Delsarte–Yudin and Cohn–Woo three-point bounds for 8 axes on ℝP² with the Riesz repulsion 1/r²

N = 8 undirected axes in ℝ³ act as classical particles. Two at an angle θ have the distance r = sin θ. The energy E sums 1/r² over all 28 pairs, and E₀ is its minimum.

Bounds are rounded outwards (lower ones down, upper ones up) after allowing for numerical error, which can move even a round value. The percentages that pairs and triples leave or close come from the printed bounds, and shares of the slack are rounded so that they add up.

With t = cos²θ, a pair has f(t) = 1/(1 − t). The zonal polynomials of ℝP² are P₁ = (3t − 1)/2, P₂ = (35t² − 30t + 3)/8, P₃ = (231t³ − 315t² + 105t − 5)/16, P₄ = (6435t⁴ − 12012t³ + 6930t² − 1260t + 35)/128, … By the addition theorem, each structure factor S_k = 1 + (1/4) Σ_pairs P_k(t) is a sum of squares. For h = Σ c_k P_k,
E = 32 c₀ − 4 h(1) + Σ_pairs (f − h) + 4 Σ_(k≥1) c_k S_k,
so E₀ ≥ 32 c₀ − 4 h(1) if h ≤ f and c₁, c₂, … ≥ 0.

Where should h touch f? The uniform moments are ⟨t^j⟩ = 1/3, 1/5, 1/7, … If S₁ to S_m vanished, a particle's 7 partners would have Σ t^j = 8⟨t^j⟩ − 1 = 5/3, 3/5, 1/7, … up to j = m. Rule m, the Gauss or Radau quadrature for these sums, puts w partners at each root t of a polynomial. As f's derivatives are nonnegative, its Hermite interpolant there is an h ≤ f. Each has c_k ≥ 0, and proves E₀ ≥ 4 Σ w f. The last column is the rule's own 1 + Σ w P_(m+1)(t), which no real configuration can make negative. All entries are calculated from the unrounded t and w.
m | polynomial | t (w) | f(t) | lower bound | S_(m+1)
1 | 21t − 5 | 5/21 (7) | 1.313 | 36.74 | −0.89
2 | t(25t − 9) | 0 (2.37), 9/25 (4.63) | 1.000, 1.563 | 38.416 | 1.1
At m = 3, 35t² − 3 has a root outside (0, 1). Rule 2 has S₄ = 2.6, S₅ = −0.71, S₆ = 1.3, S₇ = 1.6, S₈ = 1.1. Imposing S_k ≥ 0 up to k = 14 gives 38.486.

For an explicit h of degree 2, round the nodes to 0, 0.4, 0.4 (doubled where h is tangent). Calculated unrounded and shown to 5 decimals, f's divided differences are
order 0: 1, 1.66667, 1.66667
order 1: 1.66667, 2.77778
order 2: 2.77778
h = 1 + 1.66667t + 2.77778t(t − 0.4)
= 1 + 0.55556t + 2.77778t²
= 1.74074 + 1.95767 P₁ + 0.63492 P₂.
Here f − h = t(t − 0.4)² f⁽³⁾(ξ)/6 ≥ 0, h(1) = 4.33333 and E₀ ≥ 38.37.

Could real particles follow rule 2? Call its shells A, B. The polynomials ℓ_a = Σ ℓ_ak P_k that are 1 on shell a and 0 on the others are 0.0741 − 1.8519 P₁, 0.9259 + 1.8519 P₁. Sums of their products would be uniform averages, so a pair in shell c, at t, would carry 8 Σ ℓ_ak ℓ_bk P_k(t)/n_k − ℓ_a(1)δ_bc − ℓ_b(1)δ_ac triangles with the other sides a and b, where n_k = 1, 5 counts harmonics. The table uses the unrounded t and ℓ.
ab on c | Gram determinant (best signs) | count
AA on A | 1 | 0.856
AB on A | 0.64 | 0.514
BB on A | 0.28 | 4.115
AA on B | 0.64 | 0.263
AB on B | 0.28 | 2.107
BB on B | 0.352 | 1.523
The counts aren't all integers.

For three distinct particles x, y, z let u = x·y, v = x·z, p = y·z − uv and q = (1 − u²)(1 − v²). The zonal polynomials of the azimuths about x become Q₀ = 1, Q₁ = p, Q₂ = 2p² − q, Q₃ = 4p³ − 3pq, Q₄ = 8p⁴ − 8p²q + q², Q₅ = 16p⁵ − 20p³q + 5pq², … Averaged over triples, for i, j of the parity of k, M_k[i, j] = 6⟨u^i v^j Q_k⟩ + ⟨u^(i+j) (1 − u²)^k⟩ is positive semidefinite, by the same addition theorem, and the Gram determinant requires q ≥ p². A semidefinite program adds this up to total degree D, and interval arithmetic verifies its bound.
D | moments | nearest shells t (w) with w > 0.06, uncertified | lower bound | seconds
8 | 14 | 0 (0.2), 0.02 (2.4), 0.37 (4.3) | no gain | 0.3
12 | 33 | 0.005 (1.5), 0.09 (1.5), 0.37 (3.4), 0.47 (0.5) | 38.611 | 0.3
16 | 63 | 0 (1), 0.06 (1.9), 0.22 (0.7), 0.4 (3.3), 0.5 (0.2) | 38.683 | 0.7
20 | 107 | 2×10⁻⁵ (1.1), 0.06 (1.1), 0.12 (1), 0.36 (2.2), 0.44 (1.5) | 38.690 | 4.9
24 | 168 | …, 0.04 (1.3), 0.11 (1), 0.33 (1.5), 0.41 (2.1), 0.48 (0.3) | 38.694 | 28

The best of 1000 numerical descents has, numerically, the point group D2h and 3 kinds of site (4 + 2 + 2). Its pairs lie at t = 0.004 (×4), 0.045 (×2), 0.066 (×4), 0.178 (×4), 0.272 (×2), 0.341 (×1), 0.377 (×4), 0.435 (×4), 0.478 (×2), 0.504 (×1), where f = 1.004, 1.048, 1.070, 1.216, 1.374, 1.517, 1.606, 1.771, 1.917, 2.014 (at the unrounded t). Its verified energy gives 38.694 ≤ E₀ ≤ 38.882. Pairs alone leave 1.0% of the upper bound. Triples close 0% of that at D = 8, 31.6% at D = 12, 49.7% at D = 16, 51.5% at D = 20 and 52.5% at D = 24, leaving 0.48%.

At D = 12 the gain over pairs (uncertified) falls to under 1% without M₁, under 1% without M₂, under 1% without M₃, 81% without M₄ and 52% without M₅. It stays above 95% without any one of q ≥ p² and M₀. These tests don't cover the other constraints. At D = 24, S₁ to S₆ are 0.0015, 0.023, 1.2, 1.8, 0.51, 0.42 in the relaxed optimum and 0.0045, 0.045, 1.3, 1.6, 0.73, 0.55 in the trial. On the trial, the certificate's slack comes from M₅ (32%), M₄ (28%), M₃ (18%), M₁ (11%), penalized triangles (7%) and smaller terms (4%). No pair's slack can exceed the gap, so interval bounds on it show that a ground state has every r ≥ 0.37.